Levels of a power plus a logarithm, bounded by its classical partition function

In the continuum in three dimensions, H = −∇² + V(r) (ħ = 1, mass ½), with V(r) = r + 0.2 ln r. Bound the lowest level E for ℓ = 0, 1, 2, 3, 4, 5 and 6, from integrals of the Boltzmann factor e^(−tV). Errors, in brackets, are relative to the kinetic energy.

Bounds are rounded outwards (lower ones down, upper ones up). Errors come from the printed numbers, unless stated otherwise.

Dividing out r^ℓ makes each of these levels a ground state in D = 3 + 2ℓ dimensions. There the classical partition function is Z = cJ/t^(D/2), with J = ∫r^(D−1) e^(−tV) dr and c = 2^(1−D)/Γ(D/2). Golden–Thompson gives e^(−tE) ≤ Z for every t (Symanzik's bound). One can instead bound the kinetic energy by the density's entropy (log-Sobolev), and then use Gibbs' variational principle. That raises the bound to E ≥ (D ln(e/2) − ln Z)/t, which is exact for an oscillator. For comparison, Hardy's inequality gives E ≥ min[V + 0.25(D − 2)²/r²]. From above, ψ = e^(−tV/2) has the energy ⟨V⟩ + 0.25t²⟨V′²⟩, where V′ = 0.2/r + 1. Integrals are enclosed in interval arithmetic, and errors are measured from the middle of a validated node count's interval.

For ℓ = 0, D = 3, c = 1/(2√π) and 2.3999 < E < 2.4000, with a kinetic energy near 0.847.
- Hardy's inequality gives the minimum of V + 0.25/r², at r ≈ 0.73, so E ≥ 1.136 (149%).
- Symanzik, at t = 2.2: J ≈ 0.1844 and ln Z ≈ −4.139, so E ≥ 1.881 (61%).
- Log-Sobolev, at t = 1.8: J ≈ 0.31226, so tE is at least about 0.9206 + 3.3111, and E ≥ 2.350 (5.9%). Numerically, Gibbs' step causes 83% of the unrounded error.
- The trial state, at t = 1.6: ⟨V⟩ ≈ 1.7386 and ⟨V′²⟩ ≈ 1.47059, so E ≤ 2.680 (33%).

The log-Sobolev bound in the other sectors:
ℓ | c | t | J | ln Z | lower
1 | 1/(12√π) | 2.1 | 0.43499 | −5.7445 | 3.466 (3.4%)
2 | 1/(120√π) | 2.4 | 0.99044 | −8.4336 | 4.408 (2.5%)
3 | 1/(1680√π) | 2.6 | 4.0753 | −10.8938 | 5.252 (1.9%)
4 | 1/(30240√π) | 2.8 | 21.187 | −13.4988 | 6.026 (1.6%)
5 | 1/(665280√π) | 2.9 | 202.77 | −15.5889 | 6.751 (1.3%)
6 | 1/(17297280√π) | 3.1 | 1446.7 | −18.4469 | 7.435 (1.1%)

The other two lower bounds, the trial state's upper bound, and the true level with its uncertified kinetic energy:
ℓ | Hardy | Symanzik | trial state | E between | ⟨T⟩
1 | 2.57 (79%) | 2.80 (59%) | 3.69 (15%) | 3.5068 and 3.5069 | 1.19
2 | 3.64 (54%) | 3.58 (58%) | 4.60 (10%) | 4.4451 and 4.4452 | 1.48
3 | 4.56 (41%) | 4.28 (57%) | 5.42 (7.7%) | 5.2849 and 5.2850 | 1.75
4 | 5.39 (33%) | 4.91 (57%) | 6.18 (6.1%) | 6.0574 and 6.0575 | 2.00
5 | 6.16 (28%) | 5.51 (57%) | 6.89 (4.9%) | 6.7799 and 6.7800 | 2.23
6 | 6.87 (24%) | 6.07 (57%) | 7.57 (4.4%) | 7.4630 and 7.4631 | 2.45

Hardy beats Symanzik for ℓ = 2, 3, 4, 5 and 6, but never beats log-Sobolev here.